A local average in the repulsive lattice gas on a two-dimensional net with coordination 2 and 4

The infinite net has sites A, B and C in each cell (x,y). The bonds are A–B, A–C, A–C(1,0), A–C(0,−1), B–C and their translates, where a bare letter means cell 0. Each site holds n = 0 or 1 particles. The Boltzmann weight has a factor (2/5)^(nᵢnⱼ) for each bond. Bound ⟨nᵢ⟩ on site B, averaged over the lattice's symmetries, in any periodic Gibbs state.

Bounds are rounded outwards (lower ones down, upper ones up), and the gaps between them come from the printed numbers.

Averaging over lattice symmetries keeps a state Gibbs. In a Gibbs state any finite set of free sites has Boltzmann probabilities given its boundary (the Dobrushin–Lanford–Ruelle equations), but the boundary's distribution is unknown. So any quantity's average lies between its least and greatest conditional mean, and terms that average to zero by symmetry may be added to it first. The tables give these conditional means, with one boundary state for each distinct row of means, and in each ⟨X⟩ is the wanted average.

Let site 0 = B be free, with the boundary 1 = A, 2 = C. Take X = n₀.
boundary | odds 0:1 | X
00 | 1:1 | 1/2
01 | 5:2 | 2/7
11 | 25:4 | 4/29
X is least at 11, so ⟨X⟩ ≥ 4/29. X is greatest at 00, so ⟨X⟩ ≤ 1/2.

Let sites 0 = A and 1 = B be free, with the boundary 2 = C, 3 = C(1,0), 4 = C(0,−1). Take X = n₁, Y = n₀n₁ and V = n₁n₂. By symmetry ⟨Y⟩ = ⟨V⟩.
boundary | odds 00:01:10:11 | X | Y | V | X − (17/35)(Y − V) | X − (2/3)(Y − V)
000 | 5:5:5:2 | 7/17 | 2/17 | 0 | 0.355 | 0.333
001 | 25:25:10:4 | 29/64 | 1/16 | 0 | 0.423 | 0.411
011 | 125:125:20:8 | 133/278 | 4/139 | 0 | 0.464 | 383/834
100 | 125:50:50:8 | 58/233 | 8/233 | 58/233 | 576/1631 | 0.392
101 | 625:250:100:16 | 266/991 | 16/991 | 266/991 | 0.391 | 0.437
111 | 3125:1250:200:32 | 0.278 | 32/4607 | 0.278 | 0.410 | 0.459
X − (17/35)(Y − V) is least at 100, so ⟨X⟩ ≥ 576/1631. X − (2/3)(Y − V) is greatest at 011, so ⟨X⟩ ≤ 383/834.

Let sites 0 = A, 1 = B and 2 = C be free, with the boundary 3 = C(1,0), 4 = C(0,−1), 5 = A(−1,0), 6 = A(0,1). Take X = n₁, Y = (n₀ + n₂)/2 and V = (n₃ + n₄ + n₅ + n₆)/4. By symmetry ⟨Y⟩ = ⟨V⟩.
boundary | X | Y | V | X + (4/55)(Y − V) | X + (2/21)(Y − V)
0000 | 233/658 | 233/658 | 0 | 0.380 | 0.38783
0001 | 0.3825 | 0.2812 | 1/4 | 0.385 | 0.385
0011 | 0.39863286 | 0.23963831 | 1/2 | 0.379697 | 0.374
0101 | 0.41645 | 0.19856 | 1/2 | 0.395 | 0.3877
0111 | 0.4365 | 0.1499 | 3/4 | 0.393 | 0.379
1111 | 0.459 | 0.096 | 1 | 0.393 | 0.373
X + (4/55)(Y − V) is least at 0011, so ⟨X⟩ ≥ 0.3796. X + (2/21)(Y − V) is greatest at 0000, so ⟨X⟩ ≤ 0.3879.

Using every such identity gives a linear program for the boundary states' probabilities. Each row below adds one set of free sites, which replaces any that it contains. Gaps are relative to |⟨nᵢ⟩|, which is 0.385 at the last row's midpoint.
region added | unknowns | ⟨nᵢ⟩ ≥ | ⟨nᵢ⟩ ≤ | gap | time
each single site | 15 | 0.371 | 0.391 | 5.2% | <0.01 s
A, B | 6 | 0.371 | 0.391 | 5.2% | <0.01 s
A, C | 20 | 0.3797 | 0.3878 | 2.1% | <0.01 s
C(0,−1), A | 56 | 0.3830 | 0.3870 | 1.0% | 0.02 s
A, B, C | 43 | 0.3830 | 0.3870 | 1.0% | 0.01 s
B(0,−1), C(0,−1), A | 39 | 0.3832 | 0.3870 | 0.99% | 0.02 s
B(0,−1), C(0,−1), A, B | 17 | 0.3832 | 0.3870 | 0.99% | 0.01 s
A, B, C, A(0,1), B(0,1) | 32 | 0.3842 | 0.3858 | 0.42% | 0.03 s
A, B, B(1,0), C(1,0), A(1,1), B(1,1) | 52 | 0.3842 | 0.3854 | 0.31% | 0.06 s
B(0,−1), C(0,−1), A, B, C, A(0,1), B(0,1) | 56 | 0.38460 | 0.38518 | 0.15% | 0.06 s

In row 10, the range is [0.3595, 0.4321] from one region and its own symmetries alone, [0.3841, 0.3860] with identities between single sites and [0.3845, 0.3852] with those between pairs. Using translations as the only lattice symmetry gives [0.3845, 0.3858]. The largest shifts, in total variation, that each neighbour alone can cause in a site's distribution sum to as much as 4×3/14 ≈ 0.857, so Dobrushin's criterion proves the Gibbs state unique. With the weight (2/5)^(nᵢnⱼ) changed to w^(nᵢnⱼ), row 10 gives [0.3444, 0.3477] at w = 1/6, [0.3595, 0.3615] at w = 1/4, [0.4176, 0.4178] at w = 3/5 and [0.4449, 0.4450] at w = 3/4.